Density-matrix bounds for BNC as the B–N bond stretches, (6e, 6o)

The model geometry is linear, with these bond lengths in Å: B–N 1.42; C–N 1.19. From there B–N is set to r = 1.2, 1.42, 1.7, 2.1, 2.4, 2.8 and 3.6 Å, the pieces moving rigidly. At each point H is the Coulomb Hamiltonian of 6 electrons in the 6 natural orbitals of a ¹A₁ CASSCF/def2-SVP solution, with 6 inner orbitals (5 a₁, 1 b₂) kept full. This finite model is defined by its integrals in double precision, and its lower bounds say nothing about the continuum.

Orbitals at 1.42 Å (C2v labels; main atomic weights):
1 (b₁): π(B–N, C–N); N 2p 67%, C 2p 25%
2 (a₁): σ(B–N); N 2p 45%, N 2s 23%, B 2p 20%
3 (a₁): σ on B; B 2s 72%, B 2p 27%
4 (b₂), 5 (b₁): B 2pπ
6 (a₁): σ*(B–N); B 2p 44%, N 2s 17%, B 2s 15%, non-valence 10%

E(r) is H's lowest singlet eigenvalue, in millihartree (mEh) from −116.804 hartree. The correlation energy will mean its depth below the restricted Hartree–Fock solution of H that is reached from Φ, the closed-shell determinant of these orbitals with most weight in that state. How do the lower bounds hold up along this path, and do MP2 or coupled cluster fall below them?

Energy bounds are rounded outwards (lower ones down, upper ones up), and MP2, CCSD and CCSD(T) energies towards E. The bounds' gaps, and the percentages that follow, come from the printed numbers.

⟨H⟩ is linear in the one- and two-electron density matrices (the moments), so its minimum under conditions that every state obeys is a lower bound, here certified in interval arithmetic. The minimizing moments are called the optimum. With annihilators a, occupations n = a†a and their total N, ⟨B†B⟩ ≥ 0 for any linear combination B of monomials aa (D), a†a† (Q) or a†a (G). For aaa (T1) or a†aa (T2), the three-electron terms cancel in ⟨B†B + BB†⟩ ≥ 0. The moments are spin-invariant, and obey the sum rules ⟨X(N − 6)⟩ = ⟨XS_z⟩ = 0 for X = 1 or a†a.

Full CI gives the trial state Ψ (¹A₁), which is numerically exact, so the gaps below are the lower bounds' own slack.
r | natural occupations | weight of Φ | correlation energy | E ≤
1.2 Å | 2.00 1.99 1.89 0.06 0.05 0.01 | 0.94 | 43.5 | 2.760
1.42 Å | 2.00 1.99 1.87 0.07 0.06 0.01 | 0.93 | 51.1 | −50.890
1.7 Å | 2.00 1.98 1.86 0.07 0.07 0.02 | 0.92 | 59.0 | −25.916
2.1 Å | 2.00 1.97 1.85 0.07 0.07 0.04 | 0.91 | 65.1 | 36.622
2.4 Å | 2.00 1.96 1.86 0.07 0.07 0.05 | 0.91 | 66.3 | 77.982
2.8 Å | 2.00 1.95 1.86 0.07 0.07 0.05 | 0.91 | 65.5 | 122.356
3.6 Å | 2.00 1.97 1.86 0.07 0.07 0.03 | 0.92 | 59.2 | 182.431

Lower bounds, with each gap as a share of the correlation energy:
r | DQ | DQG | DQG+T1 | DQG+T1+T2
1.2 Å | −37.4 (92%) | 0.782 (4.5%) | 2.315 (1.0%) | 2.741 (0.044%)
1.42 Å | −96.3 (89%) | −53.01 (4.1%) | −51.411 (1.0%) | −50.913 (0.045%)
1.7 Å | −79.8 (91%) | −28.71 (4.7%) | −26.715 (1.4%) | −25.947 (0.053%)
2.1 Å | −33.6 (108%) | 32.49 (6.3%) | 35.456 (1.8%) | 36.592 (0.046%)
2.4 Å | −43.0 (182%) | 73.36 (7.0%) | 76.677 (2.0%) | 77.954 (0.042%)
2.8 Å | −128 (382%) | 117.84 (6.9%) | 120.970 (2.1%) | 122.334 (0.034%)
3.6 Å | −250 (730%) | 178.95 (5.9%) | 181.921 (0.86%) | 182.424 (0.012%)
mean seconds | 0.02 | 0.04 | 0.07 | 0.2

Next is the DQG optimum, uncertified. An eigenvalue is the least value of a condition's mean square over B with coefficients of norm 1 (– if above −10⁻⁵).
r | DQG gap | largest difference from Ψ's occupations | T1 eigenvalue | T2 eigenvalue | gap closed by T1
1.2 Å | 1.978 | 0.0026 | −0.0026 | −0.0040 | 78%
1.42 Å | 2.12 | 0.0027 | −0.0030 | −0.0050 | 75%
1.7 Å | 2.794 | 0.0034 | −0.0042 | −0.0065 | 71%
2.1 Å | 4.132 | 0.0073 | −0.0064 | −0.010 | 72%
2.4 Å | 4.622 | 0.012 | −0.0077 | −0.012 | 72%
2.8 Å | 4.516 | 0.012 | −0.0079 | −0.013 | 69%
3.6 Å | 3.481 | 0.028 | −0.0070 | −0.011 | 85%

At 1.42 Å, Ψ has the leading weights |222000⟩ 0.930, |220200⟩ 0.034, |220020⟩ 0.030 (digits are occupations of that point's natural orbitals, in order). The DQG optimum violates T1, for example on orbitals 3 [σ on B] and 4, 5 [B 2pπ]. Take B₁ = a₅↓a₅↑a₄↑ and B₂ = a₄↑a₃↓a₃↑ (braces are anticommutators).
rounded mean of | Ψ | DQG
{B₁†, B₁} = n₄↑n₅↑n₅↓ + (1−n₄↑)(1−n₅↑)(1−n₅↓) = 1 − n₄↑ − n₅↑ − n₅↓ + n₄↑n₅↑ + n₄↑n₅↓ + n₅↑n₅↓ | 0.9335 | 0.9349
{B₂†, B₂} = n₃↑n₃↓n₄↑ + (1−n₃↑)(1−n₃↓)(1−n₄↑) | 0.0301 | 0.0280
{B₁†, B₂} = [n₄↑ + (1−n₄↑)]a†₅↑a†₅↓a₃↓a₃↑ = a†₅↑a†₅↓a₃↓a₃↑ | −0.1672 | −0.1671
In the last column the cross term's size exceeds the Cauchy–Schwarz limit √(0.9349×0.0280) = 0.1618. For B = B₁ + 5B₂, ⟨B†B + BB†⟩ = 0.9349 + 25×0.0280 − 10×0.1671 = −0.0361, against 0.0140 in Ψ. Alone, this 2×2 block gives E ≥ −52.732, closing 13% of the gap.

That optimum also violates T2, for example on orbitals 1 [π(B–N, C–N)], 3 [σ on B] and 5 [B 2pπ]. Take B₁ = a†₅↓a₃↑a₁↑ and B₂ = a†₃↓a₅↑a₁↑.
rounded mean of | Ψ | DQG
{B₁†, B₁} = n₁↑n₃↑(1−n₅↓) + (1−n₁↑)(1−n₃↑)n₅↓ = n₅↓ + n₁↑n₃↑ − n₁↑n₅↓ − n₃↑n₅↓ | 0.9332 | 0.9354
{B₂†, B₂} = n₁↑(1−n₃↓)n₅↑ + (1−n₁↑)n₃↓(1−n₅↑) | 0.0301 | 0.0286
{B₁†, B₂} = −[n₁↑ + (1−n₁↑)]a†₃↑a†₃↓a₅↓a₅↑ = −a†₃↑a†₃↓a₅↓a₅↑ | 0.1672 | 0.1671
In the last column the cross term's size exceeds the Cauchy–Schwarz limit √(0.9354×0.0286) = 0.1636. For B = B₁ − 5B₂, ⟨B†B + BB†⟩ = 0.9354 + 25×0.0286 − 10×0.1671 = −0.0206, against 0.0137 in Ψ. Alone, this 2×2 block gives E ≥ −52.93, closing 3.8% of the gap.

At 2.4 Å, where the DQG gap is largest in mEh, Ψ has the leading weights |222000⟩ 0.907, |220200⟩ 0.034, |220020⟩ 0.032. The DQG optimum violates T2, for example on orbitals 2 [σ(B–N)], 3 [B 2sσ] and 6 [σ*(B–N)]. Take B₁ = a†₆↓a₃↑a₂↑ and B₂ = a†₃↓a₆↑a₂↑.
rounded mean of | Ψ | DQG
{B₁†, B₁} = n₂↑n₃↑(1−n₆↓) + (1−n₂↑)(1−n₃↑)n₆↓ = n₆↓ + n₂↑n₃↑ − n₂↑n₆↓ − n₃↑n₆↓ | 0.909 | 0.913
{B₂†, B₂} = n₂↑(1−n₃↓)n₆↑ + (1−n₂↑)n₃↓(1−n₆↑) | 0.002 | 0.001
{B₁†, B₂} = −[n₂↑ + (1−n₂↑)]a†₃↑a†₃↓a₆↓a₆↑ = −a†₃↑a†₃↓a₆↓a₆↑ | 0.044 | 0.081
For B = B₁ − 8B₂, the last column gives ⟨B†B + BB†⟩ = 0.913 + 64×0.001 − 16×0.081 = −0.319, against 0.333 in Ψ. Alone, this 2×2 block gives E ≥ 74.05, closing 15% of the gap.

That optimum also violates T1, for example on orbitals 2 [σ(B–N)], 3 [B 2sσ] and 6 [σ*(B–N)]. Take B₁ = a₃↓a₃↑a₂↑ and B₂ = a₆↓a₆↑a₂↑.
rounded mean of | Ψ | DQG
{B₁†, B₁} = n₂↑n₃↑n₃↓ + (1−n₂↑)(1−n₃↑)(1−n₃↓) = 1 − n₂↑ − n₃↑ − n₃↓ + n₂↑n₃↑ + n₂↑n₃↓ + n₃↑n₃↓ | 0.9100 | 0.9147
{B₂†, B₂} = n₂↑n₆↑n₆↓ + (1−n₂↑)(1−n₆↑)(1−n₆↓) | 0.0041 | 0.0037
{B₁†, B₂} = [n₂↑ + (1−n₂↑)]a†₃↑a†₃↓a₆↓a₆↑ = a†₃↑a†₃↓a₆↓a₆↑ | −0.0444 | −0.0810
In the last column the cross term's size exceeds the Cauchy–Schwarz limit √(0.9147×0.0037) = 0.0582. For B = B₁ + 8B₂, ⟨B†B + BB†⟩ = 0.9147 + 64×0.0037 − 16×0.0810 = −0.1445, against 0.4620 in Ψ. Alone, this 2×2 block gives E ≥ 73.71, closing 7.6% of the gap.

At 3.6 Å, Ψ has the leading weights |222000⟩ 0.917, |220200⟩ 0.035, |220020⟩ 0.035. The DQG optimum violates T1, for example on orbitals 3 [B 2sσ] and 4, 5 [B 2pπ]. Take B₁ = a₄↓a₄↑a₃↑ and B₂ = a₅↓a₅↑a₃↑.
rounded mean of | Ψ | DQG
{B₁†, B₁} = n₃↑n₄↑n₄↓ + (1−n₃↑)(1−n₄↑)(1−n₄↓) = 1 − n₃↑ − n₄↑ − n₄↓ + n₃↑n₄↑ + n₃↑n₄↓ + n₄↑n₄↓ | 0.035 | 0.035
{B₂†, B₂} = n₃↑n₅↑n₅↓ + (1−n₃↑)(1−n₅↑)(1−n₅↓) | 0.036 | 0.035
{B₁†, B₂} = [n₃↑ + (1−n₃↑)]a†₄↑a†₄↓a₅↓a₅↑ = a†₄↑a†₄↓a₅↓a₅↑ | 0.035 | 0.042
In the last column the cross term's size exceeds the Cauchy–Schwarz limit √(0.035×0.035) = 0.035. For B = B₁ − B₂, ⟨B†B + BB†⟩ = 0.035 + 0.035 − 2×0.042 = −0.014, against 0.001 in Ψ. Alone, this 2×2 block, the better of two tried, gives E ≥ 179.38, closing 12% of the gap.

MP2, CCSD (iterated from the CISD amplitudes) and CCSD(T) are floating-point values for the same H, on the restricted Hartree–Fock solution that Φ relaxes to. A ? means that the printed bounds do not decide. Unmarked values lie above E.
r | HOMO–LUMO gap (hartree) | MP2 | CCSD | CCSD(T)
1.2 Å | 0.56 | 21.6 | 2.946 | 2.821
1.42 Å | 0.56 | −28.1 | −50.68 | −50.821
1.7 Å | 0.56 | 0.9 | −25.57 | −25.800
2.1 Å | 0.51 | 66.3 | 37.22 | 36.83
2.4 Å | 0.44 | 108.1 | 78.64 | 78.19
2.8 Å | 0.37 | 152.3 | 122.85 | 122.493
3.6 Å | 0.27 | 210.7 | 182.462 | 182.427 ?
None of the values shown falls below a lower bound.

One point's lower bound and another's upper bound enclose E(3.6 Å) − E(1.42 Å), which the trial energies put at 233.321.
conditions | at least | at most | width over that
DQG | 178.95 − (−50.890) = 229.84 | 182.431 − (−53.01) = 235.441 | 2.4%
DQG+T1 | 181.921 − (−50.890) = 232.811 | 182.431 − (−51.411) = 233.842 | 0.44%
DQG+T1+T2 | 182.424 − (−50.890) = 233.314 | 182.431 − (−50.913) = 233.344 | 0.013%
DQG proves that 1.42 Å is the lowest of these points in this orbital space, whereas DQ cannot rule out 1.7 Å, 2.8 Å or 3.6 Å.